Pairing of 9 active spin-½ fermions in an evenly spaced ladder of 6-fold levels: quasi-spin bounds

The model keeps five levels at ε = 0, 1, 2, 3, 4 (in model units), with room for 3, 3, 3, 3, 3 time-reversed pairs. Of the 9 spin-½ fermions, one in level 3 stays unpaired (seniority 1), and its fixed energy 2 is left out. With p_j pairs in level j, and S₊ = Σ S_j₊ creating a pair in any state,
H = 2 p₂ + 4 p₃ + 6 p₄ + 8 p₅ − G S₊S₋, G = 1.5.
Bound the lowest energy E in this sector.

Bounds are rounded outwards (lower ones down, upper ones up), and the terms that go into them to the safe side. Gaps come from the printed numbers, unless stated otherwise.

Blocking leaves Ω = 3, 3, 2, 3, 3 places for 4 pairs. The levels are quasi-spins 3/2, 3/2, 1, 3/2, 3/2, with S_j₊S_j₋ = p_j(Ω_j − p_j + 1). The Fermi sea p = (3, 1, 0, 0, 0) gives E ≤ 2 − 1.5·(3·1 + 1·3) = −7. The total quasi-spin is ≤ 7, so its Casimir gives S₊S₋ ≤ 4·11 = 44 and E ≥ 2 − 1.5·44 = −64. The state φ that attains 44 fills each level to 2/7, and has energy (2/7)·56 − 66 ≤ −50.0.

Cauchy–Schwarz. With weights w = 0.23, 0.23, 0.15, 0.2, 0.19 of sum 1, S₊S₋ ≤ Σ S_j₊S_j₋/w_j, so H ≥ Σ f_j(p_j) with convex f_j:
f₁ = −(1.5/0.23) p(4 − p), increments −19.6, −6.5, 6.5
f₂ = 2 p − (1.5/0.23) p(4 − p), increments −17.6, −4.5, 8.5
f₃ = 4 p − (1.5/0.15) p(3 − p), increments −16.0, 4.0
f₄ = 6 p − (1.5/0.2) p(4 − p), increments −16.5, −1.5, 13.5
f₅ = 8 p − (1.5/0.19) p(4 − p), increments −15.7, 0.1, 15.9
The 4 smallest increments end at −16.0 (next: −15.7) and give p = (1, 1, 1, 1, 0), so E ≥ −19.57 − 17.57 − 16 − 16.5 + 0 ≥ −69.7.

Pair vibrations (RPA). Close the lowest level, with three pairs and energy 0. Let b = S_j₋/√Ω_j above and S_j₊/√Ω_j below. Then b†b is at most the number of excitations and [b, b†] ≤ 1, so Bogoliubov's sum of squares for true bosons, if stable, still bounds H from below. Give the bosons the coupling 0.12, and bound the other 1.38 of G by the Casimir. The modes solve
3/z + 3/(2 − z) + 2/(4 − z) + 3/(6 − z) + 3/(8 − z) = 1/0.12.
At z = 1.28 the left side is at most 2.344 + 4.167 + 0.736 + 0.636 + 0.447 < 1/0.12, so this chemical potential is stable, and the root below that is ≤ 0.67. Its shift from the closed level gives the zero-point energy, and the extra pair counts at the chemical potential, so E ≥ 0 + 1.28 − (0.67 − 0) − 1.38·44 ≥ −60.2.

Two-level pieces. Write H as a sum of four pieces, each with one step of the spectrum and a share of G, so that E is at least the sum of their minima. With q pairs above level k, a piece is tridiagonal in q, for two quasi-spins that Perron–Frobenius makes maximal.
k | piece | quasi-spins | q | lowest ≥
1 | 2 q − 0.375 S₊S₋ | 3/2, 11/2 | 1 to 4 | −10.649
2 | 2 q − 0.42 S₊S₋ | 3, 4 | 0 to 4 | −14.431
3 | 2 q − 0.405 S₊S₋ | 4, 3 | 0 to 4 | −14.906
4 | 2 q − 0.3 S₊S₋ | 11/2, 3/2 | 0 to 3 | −11.910
Piece 1 has diagonal (−3.25, −5, −5.25, −4) and off-diagonal −0.375·(√60, √108, √96). Shifted by 10.649, its pivots are 7.40, 4.51, 2.03, 0.00029 > 0.
Piece 2 has diagonal (−5.04, −6.4, −6.08, −4.08, −0.4) and off-diagonal −0.42·(√96, √168, √180, √120). Shifted by 14.431, its pivots are 9.39, 6.23, 3.59, 1.51, 0.035 > 0.
Piece 4 has diagonal (−9.6, −7, −3.2, 1.8) and off-diagonal −0.3·(√96, √108, √60). Shifted by 11.910, its pivots are 2.31, 1.17, 0.400, 0.23 > 0.
Summing all four, E ≥ −51.90.

Barta. No off-diagonal element of H is positive, so E is at least the least local energy Hψ/ψ of any ψ > 0. With the amplitude Π x_j^p_j on each placement of the 4 pairs, Hψ/ψ = Σ 2ε_j p_j − G[4 + (Σ p_j/x_j)(Σ (Ω_j − p_j) x_j)]. For x = 1, 0.897, 0.813, 0.744, 0.685, the five lowest of the 61 fillings p and the highest are
(0, 0, 0, 1, 3): 30 − 1.5·(4 + 5.72365·8.805) ≥ −51.596
(0, 3, 1, 0, 0): 10 − 1.5·(4 + 4.5745·8.1) ≥ −51.581
(0, 2, 2, 0, 0): 12 − 1.5·(4 + 4.68968·8.184) ≥ −51.571
(0, 0, 0, 2, 2): 28 − 1.5·(4 + 5.60789·8.746) ≥ −51.570
(3, 1, 0, 0, 0): 2 − 1.5·(4 + 4.11483·7.707) ≥ −51.570
(2, 0, 0, 0, 2): 16 − 1.5·(4 + 4.91971·8.234) ≥ −50.764
So E ≥ −51.596.

The projected BCS state (S₁₊ + 0.9 S₂₊ + 0.82 S₃₊ + 0.75 S₄₊ + 0.68 S₅₊)⁴|blocked⟩/4! has a squared norm of about 237, the t⁴ coefficient of (1 + t)³ (1 + 0.81 t)³ (1 + 0.6724 t)² (1 + 0.5625 t)³ (1 + 0.4624 t)³. It has ⟨p⟩ ≈ 1.12, 0.967, 0.560, 0.729, 0.620 and, from unrounded values, Σ 2ε_j⟨p_j⟩ ≤ 13.5132 and ⟨S₊S₋⟩ ≥ 43.17485, so E ≤ 13.5132 − 1.5·43.17485 ≤ −51.249. Barta's least and greatest local energies Hψ/ψ for a converged ψ > 0 (61 components, 20 ms) give −51.251 ≤ E ≤ −51.250, with ⟨p⟩ ≈ 1.12, 0.972, 0.559, 0.723, 0.625. That upper bound is a gain of 44.25 on the sea, of which this projected state misses 0.0023%.

The column G = 1.5 gives the gap from each lower bound above to −51.250, as a share of that gain. The other two use their own gains, and retuned, unrounded bounds.
method | G = 0.375 | G = 1.5 | G = 6 | time
Casimir | 189% | 29% | 6.4% | <1 ms
Cauchy–Schwarz | 62% | 42% | 34% | 40 ms
bosons | 109% | 20% | 4.5% | 0.1 s
two-level pieces | 32% | 1.5% | 0.077% | 50 ms
Barta | 17% | 0.78% | 0.039% | 30 ms